A Landau-level droplet of 16 bosons at L = 7 with Coulomb repulsion: bounds from pair numbers

16 bosons in the plane are restricted to one Landau level, with orbitals of angular momentum 0, 1, 2, … and total angular momentum L = 7, which leaves 15 states. A pair of relative angular momentum m (even) has the energy V_m = (2m − 1)!!/(2m)!!, which is 1/r in the lowest level, scaled. Bound the least interaction energy E.

After allowing for any numerical error, bounds are rounded outwards (lower ones down, upper ones up).

The energy is Σ V_m n_m, where n_m ≥ 0 is the mean number of pairs with that m, so conditions on the n_m bound it from below. The m of the 120 pairs sum to 16/2 times the part of L that isn't in the centre of mass, so Σ m n_m ≤ 16·7/2 = 56, a mean m ≤ 7/15. The optimum, on the convex hull of V_m, is n₀ = 92 and n₂ = 28, with V₀ = 1 and V₂ = 3/8, so E ≥ 92·1 + 28·(3/8) → 102.50.

The guiding-centre structure factor at wave number √x is a mean square. Averaged over directions, that says S(x) = 8 exp(x/2) + Σ n_m L_m(x) ≥ 0, with Laguerre's L_m. That optimum satisfies this at all 19 points tried, so nothing is gained.

From above, the best single configuration, in the orbitals 0¹³ 2² 3¹ (exponents are occupations), has n₀, n₂, …, n₆ ≈ 95.88, 23.50, 0.63, 0 and, from all its unrounded n_m, E ≤ 104.86. Diagonalization gives 92.00, 28.00, 0, 0 and E ≤ 102.51. So the pair bound is already sharp, to within 10⁻⁶ before rounding.

For L = 4 to 9, the best of these methods, rerun at each L, put E in [110.00, 110.01], [107.50, 107.51], [105.00, 105.01], [102.50, 102.51], [100.00, 100.01], [97.50, 97.51]. So it falls strictly on reaching L = 5, 6, 7, 8 and 9, where the lowest state can't be a centre-of-mass excitation.